XY network of six spins with a mode that stretches one bond and shortens another

With Pauli matrices X, Y, Z, and no cut-off on the quanta, whose energy is the unit,
H = h + a†a + gV(a + a†), g = 0.4,
h = −0.25(X₁X₂ + Y₁Y₂ + X₁X₄ + Y₁Y₄ + X₁X₆ + Y₁Y₆ + X₂X₃ + Y₂Y₃ + X₂X₅ + Y₂Y₅ + X₃X₄ + Y₃Y₄ + X₃X₆ + Y₃Y₆ + X₄X₅ + Y₄Y₅ + X₅X₆ + Y₅Y₆),
V = X₂X₃ + Y₂Y₃ − X₂X₅ − Y₂Y₅.
Enclose the lowest energy E.

Bounds are rounded outwards (lower ones down, upper ones up). Gaps come from the printed numbers.

h has the lowest level −2.803. With |A|² = A†A, dropping |a + gV|² leaves h − 0.16V² ≥ −3.430, where
V² = 4 − 2(Z₂Z₃ + Z₂Z₅ + X₃X₅ + Y₃Y₅).
The bound ignores the commutators
C = [h, V] = −0.5i(X₁Z₂Y₃ − Y₁Z₂X₃ − X₁Z₂Y₅ + Y₁Z₂X₅ − X₂Z₃Y₄ + Y₂Z₃X₄ − X₂Z₃Y₆ + Y₂Z₃X₆ + X₂Y₄Z₅ − Y₂X₄Z₅ + X₂Z₅Y₆ − Y₂Z₅X₆) + i(Z₂X₃Y₅ − Z₂Y₃X₅),
D = [V, C] = 2(X₁X₂ + Y₁Y₂ + X₂X₃ + Y₂Y₃ + X₂X₅ + Y₂Y₅) + X₃X₄ + Y₃Y₄ + X₃X₆ + Y₃Y₆ + X₄X₅ + Y₄Y₅ + X₅X₆ + Y₅Y₆ − 2(X₁X₂Y₃Y₅ + Y₁Y₂X₃X₅) + X₁Y₂X₃Y₅ + X₁Y₂Y₃X₅ + Y₁X₂X₃Y₅ + Y₁X₂Y₃X₅ − Z₂X₃X₄Z₅ − Z₂Y₃Y₄Z₅ − Z₂Z₃X₄X₅ − Z₂Z₃Y₄Y₅ − Z₂X₃Z₅X₆ − Z₂Y₃Z₅Y₆ − Z₂Z₃X₅X₆ − Z₂Z₃Y₅Y₆,
C†C = 5 + X₁X₃ + Y₁Y₃ + X₁X₅ + Y₁Y₅ − Z₂Z₄ − Z₂Z₆ + X₄X₆ + Y₄Y₆ − 0.5(Z₁Z₃ + Z₁Z₅ + X₃X₅ + Y₃Y₅) − 4Z₃Z₅ + 0.5(X₁X₂X₃X₄ + X₁Y₂X₃Y₄ + Y₁X₂Y₃X₄ + Y₁Y₂Y₃Y₄ + X₁X₂X₃X₆ + X₁Y₂X₃Y₆ + Y₁X₂Y₃X₆ + Y₁Y₂Y₃Y₆ + X₁X₂X₄X₅ + X₁Y₂Y₄X₅ + Y₁X₂X₄Y₅ + Y₁Y₂Y₄Y₅ + X₁X₂X₅X₆ + X₁Y₂X₅Y₆ + Y₁X₂Y₅X₆ + Y₁Y₂Y₅Y₆) + 2(X₂X₃X₄X₅ + X₂Y₃X₄Y₅ + Y₂X₃Y₄X₅ + Y₂Y₃Y₄Y₅ + X₂X₃X₅X₆ + X₂Y₃Y₅X₆ + Y₂X₃X₅Y₆ + Y₂Y₃Y₅Y₆) + Z₂Z₃Z₄Z₅ + Z₂Z₃Z₅Z₆ − Z₃X₄Z₅X₆ − Z₃Y₄Z₅Y₆.

Eigenstates have ⟨[H, Va]⟩ = ⟨(C − V)a − gV²⟩ = 0. Adding cg times this and its adjoint turns the square into |a + g(1 − c)V − gcC|², and leaves h − g²[(1 + c²)V² − c(1 − c)D + c²C†C]. Its lowest level, a lower bound on E for any c, is at least −3.177 at c = 0.15, −3.146 at 0.2, −3.143 at 0.25, −3.167 at 0.3 and −3.301 at 0.4 (near the best of eleven values tried, 20 ms in all). For c = 0.25 the operator is
h − 0.17V² + 0.03D − 0.01C†C.

The adiabatic bound works with the coordinate q = (a + a†)/2 instead. The zero-point energy of an oscillator of frequency κ gives a†a ≥ (1 − κ²)q² − (1 − κ)/2, and what is left can be minimized at each q. The lowest level of h + 0.8qV is concave in q, so it lies above its chords, and its slope is at most 2.32 in size. At q = 0, ±0.2, …, ±1.4 it is at least −2.803, −2.838, −2.943, −3.117, −3.352, −3.64, −3.967, −4.325. With κ = 0.4 the worst piece is −2.412 − 1.175q + 0.84q² − 0.3, at q ≈ 0.699, so E ≥ −3.123. A finer and wider grid gives −3.116 at κ = 0.4, and a coherent state at q = 0 gives E ≤ −2.802.

Ritz gives −2.958 with 1 quantum, −3.000 with 2, −3.01751 with 4 and −3.0185069 with 8. From below, E ≥ x if every 64×64 pivot Fₙ = h + n − x − (n + 1)g²VFₙ₊₁⁻¹V is positive, where a completed square shows Fₙ ≥ n/2 for large n. With that and Ritz at 18 quanta, E is in [−3.0185075, −3.0185074] (0.1 s). Relative to the shift from h's level (≈ 0.216) the gaps are 191% (square), 58% (commutator) and 45% (adiabatic).

uncertified means | h | V² | D | C†C
lowest level at c = 0 | −2.68 | 4.68 | 15.64 | 13.23
at c = 0.25 | −2.71 | 4.48 | 15.49 | 13.58
Ritz state, with ⟨a†a⟩ ≈ 0.18 | −2.56 | 4.22 | 13.60 | 16.16

As g varies, with the lower bounds on the left:
g | square | commutator (c) | adiabatic (κ) | E | coherent state
0.1 | −2.835 | −2.820 (0.2) | −2.818 (0.97) | [−2.813, −2.812] | −2.802
0.2 | −2.937 | −2.873 (0.2) | −2.863 (0.88) | [−2.844, −2.843] | −2.802
0.3 | −3.126 | −2.973 (0.2) | −2.953 (0.7) | [−2.905, −2.904] | −2.802
0.4 | −3.430 | −3.143 (0.25) | −3.116 (0.4) | [−3.019, −3.018] | −2.802
0.6 | −4.527 | −4.006 (0.15) | −4.257 (0.1) | [−3.839, −3.838] | −3.779
0.8 | −6.417 | −6.098 (0.05) | −6.462 (0.05) | [−5.975, −5.974] | −5.972